A Landau-level droplet of seven bosons at L = 7 with Coulomb repulsion: bounds from pair numbers

Seven bosons in the plane are restricted to one Landau level, with orbitals of angular momentum 0, 1, 2, … and total angular momentum L = 7, which leaves 15 states. A pair of relative angular momentum m (even) has the energy V_m = (2m − 1)!!/(2m)!!, which is 1/r in the lowest level, scaled. Bound the least interaction energy E.

After allowing for any numerical error, bounds are rounded outwards (lower ones down, upper ones up).

The energy is Σ V_m n_m, where n_m ≥ 0 is the mean number of pairs with that m, so conditions on the n_m bound it from below. The m of the 21 pairs sum to 7/2 times the part of L that isn't in the centre of mass, so Σ m n_m ≤ 7·7/2 = 24.5, a mean m ≤ 7/6. The optimum, on the convex hull of V_m, is n₀ = 8.75 and n₂ = 12.25, with V₀ = 1 and V₂ = 3/8, so E ≥ 8.75·1 + 12.25·(3/8) → 13.343.

The guiding-centre structure factor at wave number √x is a mean square. Averaged over directions, that says S(x) = 3.5 exp(x/2) + Σ n_m L_m(x) ≥ 0, with Laguerre's L_m. That optimum satisfies this at all 19 points tried, so nothing is gained.

From above, the best single configuration, in the orbitals 1⁷ (exponents are occupations), has n₀, n₂, …, n₆ ≈ 10.50, 10.50, 0, 0 and, from all its unrounded n_m, E ≤ 14.438. Diagonalization gives 8.75, 12.25, 0, 0 and E ≤ 13.344. So the pair bound is already sharp, to within 10⁻⁶ before rounding.

For L = 4 to 9, the best of these methods, rerun at each L, put E in [16.625, 16.626], [15.531, 15.532], [14.437, 14.438], [13.343, 13.344], [12.250, 13.344], [11.394, 12.705]. So it falls strictly on reaching L = 5, 6 and 7, where the lowest state can't be a centre-of-mass excitation.